Quantum Max Cut on a graph with 6 vertices and 14 edges

On 6 qubits, hᵢⱼ = (1 − SWAPᵢⱼ)/2 projects on a singlet. Bound the top eigenvalue λ of Σ hᵢⱼ over the 14 edges 1–2, 1–3, 1–4, 1–5, 2–3, 2–4, 2–5, 2–6, 3–4, 3–5, 3–6, 4–5, 4–6, 5–6.

Bounds are rounded outwards (lower ones down, upper ones up). Percentages come from the printed bounds, and the share of λ that the matching achieves is rounded down.

Any state's score bounds λ from below. A maximum cut, {1,5,6} | {2,3,4}, misses 1–5, 2–3, 2–4, 3–4, 5–6, and scores 9/2 as a product state. Singlets on the matching 1–5, 2–6, 3–4 leave 1/4 on the other edges, and score 3 + 11/4 = 5.75.

From above, a star of d edges has Σh ≤ (d+1)/2, so the positive parts of 2⟨h⟩ − 1 form a fractional matching. Its dual, yᵢ + yⱼ ≥ 1 with y = 1/2 on every vertex, gives λ ≤ (14 + 3)/2 = 8.5.

Squares of Hermitian operators are nonnegative, and expand by h² = h and {hᵢⱼ, hᵢₖ} = (hᵢⱼ + hᵢₖ − hⱼₖ)/2. Images are under the 48 symmetries generated by (4 5), (3 4), (2 3) and (1 6).
  (2 − (h₁₂ + h₁₃ + h₁₄ + h₁₅))² = 4 − 1.5(h₁₂ + h₁₃ + h₁₄ + h₁₅) − 0.5(h₂₃ + h₂₄ + h₂₅ + h₃₄ + h₃₅ + h₄₅), weight 1, 2 images
  (2 − (h₁₂ + h₂₃ + h₂₄ + h₂₅ + h₂₆))² = 4 − (h₁₂ + h₂₃ + h₂₄ + h₂₅ + h₂₆) − 0.5(h₁₃ + h₁₄ + h₁₅ + h₁₆ + h₃₄ + h₃₅ + h₃₆ + h₄₅ + h₄₆ + h₅₆), weight 1, 4 images
The weighted sum is ≥ 0, with constant 2×4 + 4×4 = 24. Dropping non-edges, each coefficient of −h should reach 4:
  8 edges like 1–2: 1.5 + 1 + 3×0.5 = 4
  2–3, 2–4, 2–5, 3–4, 3–5, 4–5: 4×0.5 + 2×1 = 4
So λ ≤ 24/4 = 6.

An eigenstate of total spin 0 attains this, so λ = 6 exactly, and the stars are 42% off. At level k of a hierarchy, a semidefinite program finds the best sum of squares of degree-k polynomials in Paulis or swaps:
  Pauli level 1 (3 moments): λ ≤ 6.5001, 8.3% off
  swap level 1 (7 moments): λ ≤ 6.00001, <0.001% off

Total spin 3 scores 0. For each lower total spin S, the top eigenvalue, and its bound from swap level 1 with ⟨hS²⟩ = S(S+1)⟨h⟩ imposed:
  S = 2, irrep [5,1], dimension 6 − 1 = 5: 3; bound 3.001
  S = 1, irrep [4,2], dimension 15 − 6 = 9: 5; bound 5.001
  S = 0, irrep [3,3], dimension 20 − 15 = 5: 6; bound 6.001
Only S = 0 has a bound reaching λ.

By the printed squares alone, the matching achieves 5.75/6 ≥ 95.8% of λ.